Casimir bounds for spins 5/2 on a ring of 3 linked tetrahedra

All 12 sites have spin s = 5/2. H = Σ J Sᵢ·Sⱼ over 21 bonds:
J = 2 on 1–2, 1–3, 1–4, 2–3, 2–4, 3–4, 5–6, 5–7, 5–8, 6–7, 6–8, 7–8, 9–10, 9–11, 9–12, 10–11, 10–12, 11–12
J = 1 on 1–12, 4–5, 8–9
Bound E₀, the lowest of its 2.2×10⁹ energies, by splitting H into solvable pieces.

Bounds are rounded outwards (lower ones down, upper ones up). Gaps, the slack and its shares come from the printed numbers.

If H is a sum of pieces, E₀ is at least the sum of their lowest eigenvalues. S(A) sums the spins on the sites A, so S(A)² = Σ s(s+1) + 2Σ Sᵢ·Sⱼ. Two such spins of sizes a and b, coupled to c (written a ⊗ b → c), have S(A)·S(B) = [c(c+1) − a(a+1) − b(b+1)]/2. Images are under the 48 symmetries generated by (6 7), (10 11), (2 3), (1 4)(5 12)(6 10)(7 11)(8 9) and (1 5 9)(2 6 10)(3 7 11)(4 8 12).

Minimizing each bond, E₀ ≥ −18×2×(5/2)×(5/2 + 1) − 3×(5/2)×(5/2 + 1) = −341.25. That would need S₁·S(2,3,4,12) = −4×8.75 = −35, below its minimum −27.5.

A star is a site with some of its neighbours. A linear program shares the couplings among stars:
  0.5 S₁·S(2,3,4,12) ≥ −0.5×(5/2)×(10 + 1) = −13.75 [6 images]
  0.5 S₁·S(2,3,4) ≥ −0.5×(5/2)×(15/2 + 1) = −10.625 [6 images]
  S₂·S(1,3,4) ≥ −(5/2)×(15/2 + 1) = −21.25 [6 images]
Pairs in several pieces get their full J: 1 + 2×0.5 = 2 on 1–2; 4×0.5 = 2 on 1–4; 2×0.5 = 1 on 1–12; 2×1 = 2 on 2–3 (and pairs equivalent by symmetry). So E₀ ≥ −6×13.75 − 6×10.625 − 6×21.25 = −273.75. No weights do better: ⟨Sᵢ·Sⱼ⟩ = −7.5 on 1–2, 1–3, 2–4, 3–4, 5–6, 5–7, 6–8, 7–8, 9–10, 9–11, 10–12, 11–12; −6.25 on 1–4, 1–12, 2–3, 4–5, 5–8, 6–7, 8–9, 9–12, 10–11 obeys all such inequalities at this energy. But it makes S(1,2,3,4)² = 35 + 2×(−4×7.5 − 2×6.25) = −50, below its minimum 0.

Adding triangles and tetrahedra:
  S(1,2,3,4)² ≥ 0; likewise S(5,6,7,8)² and S(9,10,11,12)²
  S₁·S₁₂ ≥ −(5/2)×(5/2 + 1) = −8.75; likewise S₄·S₅ and S₈·S₉
Subtract the squares' s(s+1) terms, 12×8.75 = 105. So E₀ ≥ −3×8.75 − 105 = −131.25. Bicliques such as S(1,2)·S(3,4) gain nothing.

S(A)², S(B)² and S(A)·S(B) commute, so mixed pieces are solvable too, bonded or not:
  −(3/25) S(1,8)·S(9,10,11,12) + (3/10) S(9,10,11,12)² is least at 5 ⊗ 1 → 6: −(3/25)×5 + (3/10)×2 = 0 [3 images]
  (21/50) S₁·S(2,3,4,12) + (9/100) S(2,3,4,12)² is least at 5/2 ⊗ 5 → 5/2: (21/50)×(−15) + (9/100)×30 = −18/5 [6 images]
  −(3/50) S(1,12)·S(2,3,4) + (1/10) S(1,12)² + (1/200) S(2,3,4)² is least at 0 ⊗ 1/2 → 1/2: −(3/50)×0 + (1/10)×0 + (1/200)×(3/4) = 3/800 [6 images]
  (17/20) S(1,4)·S(2,3) + (17/50) S(1,4)² + (51/100) S(2,3)² is least at 5 ⊗ 5 → 0: (17/20)×(−30) + (17/50)×30 + (51/100)×30 = 0 [3 images]
Pairs in several pieces get their full J: 17/20 + 3/5 + 21/50 + 9/50 + 1/100 − 3/50 = 2 on 1–2; 17/25 + 3/5 + 2×21/50 − 2×3/50 = 2 on 1–4; 9/50 − 3/50 − 3/25 = 0 on 1–5, 1–10; 2×21/50 + 2×1/5 − 2×3/25 = 1 on 1–12; 51/50 + 3/5 + 2×9/50 + 2×1/100 = 2 on 2–3 (and pairs equivalent by symmetry). Subtract the squares' s(s+1) terms, (243/20)×(35/4) = 1701/16. So E₀ ≥ −6×18/5 + 6×3/800 − 1701/16 = −12789/100.

Any state's mean energy bounds E₀ from above. A collinear state with 2, 3, 5, 6, 9, 12 down frustrates 1–4, 2–3, 5–6, 7–8, 9–12, 10–11 and gives −12×12.5 − 3×6.25 + 6×12.5 = −93.75. In a coupled state Sᵢ acts as gᵢS(A) (projection theorem), with g = 1 at first. Joining A to B adds the energy K times the product S(A)·S(B), where K = Σ J gᵢgⱼ over the bonds between them:
  Align S(1,9) to 5: g = 1/2.
  Align S(4,8) to 5: g = 1/2.
  S₂ with S₃, 5/2 ⊗ 5/2 → 0: product (0 − 8.75 − 8.75)/2 = −8.75, K = 2, energy −17.5.
  S(4,8) with S₅, 5 ⊗ 5/2 → 5/2: product (8.75 − 30 − 8.75)/2 = −15, K = 1×(1/2) + 2×(1/2) = 1.5, energy −22.5; g scales by (30 − 15)/8.75 = 12/7 and −5/7.
  S(1,9) with S₁₂, 5 ⊗ 5/2 → 5/2: product (8.75 − 30 − 8.75)/2 = −15, K = 1×(1/2) + 2×(1/2) = 1.5, energy −22.5; g scales by (30 − 15)/8.75 = 12/7 and −5/7.
  S₁₀ with S₁₁, 5/2 ⊗ 5/2 → 0: product (0 − 8.75 − 8.75)/2 = −8.75, K = 2, energy −17.5.
  S₆ with S₇, 5/2 ⊗ 5/2 → 0: product (0 − 8.75 − 8.75)/2 = −8.75, K = 2, energy −17.5.
  S(1,9,12) with S(4,5,8), 5/2 ⊗ 5/2 → 0: product (0 − 8.75 − 8.75)/2 = −8.75, K = 2×(6/7)×(6/7) + 1×(6/7)×(6/7) = 108/49, energy −135/7.
So E₀ ≤ −3×17.5 − 2×22.5 − 135/7 = −1635/14, with S = 0.

method | certified E₀ | relative gap to −119.31
21 bonds | ≥ −341.25 | 186%
+ 90 stars | ≥ −273.75 | 129%
+ 15 triangles and tetrahedra | ≥ −131.25 | 10%
+ 9 bicliques | ≥ −131.25 | 10%
18 pieces as above | ≥ −127.89 | 7.2%
best mixed pieces found on pairs, ≤ 6 connected sites, stars or bicliques (0.1 s) | ≥ −127.79 | 7.1%
SDP, ⟨O†O⟩ ≥ 0 for O linear in the spins (9 moments, <0.1 s) | ≥ −131.26 | 10%
SDP, O quadratic (176 moments, 0.2 s) | ≥ −119.66 | 0.29%
collinear | ≤ −93.75 | 21%
coupled | ≤ −116.78 | 2.1%
matrix-product state (80 multiplets kept, S = 0, 5 s) | ≤ −119.31 | 0

Uncertified ⟨Sᵢ·Sⱼ⟩, averaged over images, in the matrix-product state (coupled state in brackets): 0.00 (0.00) on 1–2, −7.84 (−7.14) on 1–4, −6.59 (−7.14) on 1–12, −8.75 (−8.75) on 2–3. The last split's slack, −119.31 + 127.89 = 8.58, divides among its pieces by how far their means in that state (from unrounded correlations) exceed their minima:
piece | mean | minimum | share with images
−0.06 S(1,12)·S(2,3,4) + 0.1 S(1,12)² + 0.005 S(2,3,4)² | 0.61 | 3/800 | 42%
−0.12 S(1,8)·S(9,10,11,12) + 0.3 S(9,10,11,12)² | 0.77 | 0 | 27%
0.85 S(1,4)·S(2,3) + 0.34 S(1,4)² + 0.51 S(2,3)² | 0.62 | 0 | 22%
0.42 S₁·S(2,3,4,12) + 0.09 S(2,3,4,12)² | −3.466 | −3.6 | 9%